Two-dimensional BN¹¹⁺ at a bond length of 0.8, odd in x: finding a lower bound with a short, complete proof

An electron moves in the xz plane around two fixed nuclei on the z axis: A, of charge 7, at z = −0.4, and B, of charge 5, at z = 0.4. Its distances are a from A and b from B. E is the lowest level that is odd in x. In atomic units, without the constant Coulomb energy between A and B,
  H = −∇²/2 + V, with V = −7/a − 5/b.
A large variational calculation gives E ≈ −17.2928 (computed), and the continuum for this symmetry starts at 0. The task is to prove a lower bound without a basis set.

Use the elliptic coordinates λ = 5(a + b)/4 and μ = 5(a − b)/4, and let p = λ² − μ², so that λ ≥ 1, −1 ≤ μ ≤ 1 and V = 5μ/p − 30λ/p. The lowest state is unique and has no nodes beyond those that its symmetry forces, so it is χ times a function of λ and μ, where χ = x. As ∇²χ = 0, ∇²(χf) = χΔf, where Δf = ∇²f + 2∇χ·∇f/χ. Then
  |∇λ|² = 25(λ² − 1)/(4p), |∇μ|² = 25(1 − μ²)/(4p), ∇λ·∇μ = 0, Δλ = 75λ/(4p), Δμ = −75μ/(4p).

The local energy of φ = χ exp(−S) is
  W = Hφ/φ = V + ΔS/2 − |∇S|²/2.
For any state ψ of this form, integration by parts gives ⟨ψ|H − W|ψ⟩ = ∫|∇ψ − ψ∇φ/φ|²/2 ≥ 0, so E ≥ inf W (Barta's inequality). Here S must be finite inside the region. It may have cusps, but no kink across a line, which would add a delta function to W. To be checked by hand, the proof must be short, so allow at most 25 terms in the numerator of W minus a constant, as one fraction in λ and μ. Limits are for ε → 0⁺. Proved bounds are rounded outwards.

A beam search adds simple terms to S one at a time, within that limit, with constants sized from the variational calculation. At each step it keeps up to three forms of S, judged by their gap to the computed E and the length of the numerator, and in all it tries about 200. The steps below retrace the start of the winning form, and show in hindsight that all but the last fall short of the final bound. Each new term is compared with others that are picked afterwards, from those that do clearly worse, or from the best few of those that are too long for the search.

Start with S = αλ + βμ, for which
  W = −25α²(λ² − 1)/(8p) − 25β²(1 − μ²)/(8p) + 15(5α − 16)λ/(8p) + 5(8 − 15β)μ/(8p).
A search over simple configurations finds a few that bound inf W from above.
  At λ = 1 + ε, μ = 1 (at B), εW tends to C₁ = 75α/16 − 75β/16 − 25/2, which must not be negative.
  At λ = 1.5, μ = −1 (on the axis, 0.20 from A), W is W₁ = −25α²/8 + 45α/4 + 15β/2 − 40.
So inf W ≤ W₁ + 8C₁/5 = −25α²/8 + 75α/4 − 60 = −255/8 − 25(α − 3)²/8. Whatever the coefficients, that is at most −31.

Some candidates for a term γf, with all the coefficients optimized (computed):
  f | terms in the numerator | best γ | inf W
  μ⁶ | 11 | −0.27 | −21.6
  ln(2 − μ²) | 13 | 0.86 | −18.9
  ln(1 + λ²) | 13 | no gain (meaning under about 1% of what is left to gain)
  μ² | 7 | −0.61 | −18.2
  1/λ | 9 | no gain
Another candidate within the limit, 1/(4 − μ), does better at this step. But the winning form has f = μ², for which Δf = 25(1 − 4μ²)/(2p), so that S = αλ + βμ + γμ² and
  W = 25γ(1 − μ²)/(4p) − 25α²(λ² − 1)/(8p) + 15(5α − 16)λ/(8p) + 5(8 − 15β)μ/(8p) − 75γμ²/(4p) − 25(1 − μ²)(β + 2γμ)²/(8p).
A search over simple configurations finds a few that bound inf W from above.
  At λ = 1.5, μ = −2/3 (0.33 from A), W is W₁ = −225α²/104 − 25β²/26 + 100βγ/39 − 200γ²/117 + 405α/52 + 45β/13 − 35γ/13 − 348/13.
  At λ = 1.25, μ = 1 (on the axis, 0.10 from B), W is W₂ = −25α²/8 + 125α/6 − 50β/3 − 100γ/3 − 520/9.
So inf W ≤ 260W₁/269 + 9W₂/269 = −4725α²/2152 − 250β²/269 + 2000βγ/807 − 4000γ²/2421 + 4425α/538 + 750β/269 − 1000γ/269 − 7480/269, which is concave. Whatever the coefficients, that is at most −18.01.

Some candidates for a term δf, with all the coefficients optimized (computed):
  f | terms in the numerator | best δ | inf W
  μ⁶ | 13 | 0.044 | −18.17
  ln(5 + λ² − μ²) | 28 | 0.57 | −18.15
  μ³ | 9 | −0.16 | −17.58
The winning form has f = μ³, for which Δf = 75(2μ − 5μ³)/(4p), so that S = αλ + βμ + γμ² + δμ³ and
  W = 25γ(1 − μ²)/(4p) − 25α²(λ² − 1)/(8p) + 15(5α − 16)λ/(8p) + 5(8 − 15β)μ/(8p) + 75δμ(1 − μ²)/(4p) − 75γμ²/(4p) − 225δμ³/(8p) − 25(1 − μ²)(β + 2γμ + 3δμ²)²/(8p).
A search over simple configurations finds a few that bound inf W from above.
  At λ = 1.5, μ = −0.5 (0.40 from A), W is W₁ = −125α²/64 − 75β²/64 + 75βγ/32 − 225βδ/128 − 75γ²/64 + 225γδ/128 − 675δ²/1024 + 225α/32 + 75β/32 − 225δ/128 − 95/4.
  At λ = 1.25, μ = −1 (on the axis, 0.10 from A), W is W₂ = −25α²/8 + 125α/6 + 50β/3 − 100γ/3 + 50δ − 680/9.
  At λ = 1, μ = 0.75 (between A and B, 0.10 from B), W is W₃ = −25β²/8 − 75βγ/8 − 675βδ/64 − 225γ²/32 − 2025γδ/128 − 18225δ²/2048 + 150α/7 − 225β/14 − 125γ/7 − 2925δ/224 − 60.
So inf W ≤ 11036W₁/12325 + 417W₂/4930 + W₃/50 = −1985α²/986 − 4385β²/3944 + 15075βγ/7888 − 112635βδ/63104 − 37545γ²/31552 + 158715γδ/126208 − 1551285δ²/2019328 + 234299α/27608 + 87985β/27608 − 21925γ/6902 + 528765δ/220864 − 213397/7395, which is concave. Whatever the coefficients, that is at most −17.49.

Some candidates for a term ηf, with all the coefficients optimized (computed):
  f | terms in the numerator | best η | inf W
  ln(λ² + μ²) | 31 | −0.076 | −17.520
  μ⁴ | 11 | −0.014 | −17.572
  ln(1 + λ) | 16 | −0.58 | −17.381
  ln(1.5 + μ) | 15 | 0.11 | −17.551
  1/λ | 13 | 0.11 | −17.430
The winning form has f = ln(1 + λ), for which Δf = (75λ/(1 + λ) − 25(λ² − 1)/(1 + λ)²)/(4p), so that S = αλ + βμ + γμ² + δμ³ + η ln(1 + λ).
The winning form has one more term, μ⁵, which raises inf W to about −17.338 (computed). But no short proof is found beyond this step, so stop here.
This step's optimum has α ≈ 2.36, β ≈ 0.885, γ ≈ −0.626, δ ≈ −0.155 and η ≈ −0.582. To leave room to round the coefficients, aim for E ≥ −17.39. No short proof of that is found, so settle for E ≥ −17.4. The best bound proved along the way is E ≥ −17.39, with S = 1179λ/500 + 221μ/250 − 157μ²/250 − 39μ³/250 − 73 ln(1 + λ)/125, but its proof is not short enough to check by hand.

Round the coefficients to fractions one at a time, optimizing the rest again. Repeat with larger denominators, and keep the shortest proof found. With S = 2.358λ + 0.884μ − 0.628μ² − 0.156μ³ − 0.584 ln(1 + λ),
  p(V + 17.4) = 17.4λ² − 30λ + 5μ − 17.4μ²
  pΔS/2 = 22.10625λ − 5.475λ/(1 + λ) + 1.825(λ² − 1)/(1 + λ)² − 3.925 − 11.2125μ + 15.7μ² + 7.3125μ³
  p|∇S|²/2 = 3.125(2.358 − 0.584/(1 + λ))²(λ² − 1) + 3.125(1 − μ²)(0.884 − 1.256μ − 0.468μ²)²
The variables separate, as p(W + 17.4) = F + G with
  F = −7.89375λ + 17.4λ² − 5.475λ/(1 + λ) + 1.825(λ² − 1)/(1 + λ)² − 3.125(2.358 − 0.584/(1 + λ))²(λ² − 1)
  G = −6.36705 + 0.7269μ − 1.60205μ² − 3.3007μ³ + 1.65965μ⁴ + 3.6738μ⁵ + 0.68445μ⁶
Numerically, F is lowest near λ = 1.26, at 6.741, and G near μ = −1.00, at −6.725. As p > 0, it is enough to prove F ≥ 6.73 and G ≥ −6.73.
Clearing the denominators of F,
  N = 80000(1 + λ)(F − 6.73) = 102369 − 157123λ + 58995λ² + 1959λ³
Put λ = 1 + w, with w ≥ 0. Then
  N = 6200 − 33256w + 64872w² + 1959w³
Rounding each coefficient down gives N ≥ 100Q, where
  Q = 62 − 340w + 640w² + 19w³
    Its terms come closest to cancelling near w = 0.31, so try simple squares, including some that are small there, and choose among them by linear programming:
    = 60(1 − 3w)² + 2 + 20w + 100w² + 19w³
Clearing the denominators of G,
  M = 20000(6.73 + G) = 7259 + 14538μ − 32041μ² − 66014μ³ + 33193μ⁴ + 73476μ⁵ + 13689μ⁶
Put μ = 1 − 2v, with 0 ≤ v ≤ 1. Then
  M = 44100 − 669400v + 3636680v² − 8602384v³ + 9694528v⁴ − 4979520v⁵ + 876096v⁶
    = 460(1 − v)²(6 − 41v + 44v²)² + 500(1 − v)(6 − 41v + 44v²)² + 1040(1 − v)(3 − 22v + 24v²)² + 140v²(1 − v²)(3 − 4v)² + 4(1 − v)³(45 + 304v + 3072v² + 3128v³ + 24v⁴) + 4v + 96v⁷
In the final forms, every term is a product of squares and of factors that are nonnegative in the allowed ranges, so W ≥ −17.4 everywhere, and E ≥ −17.4.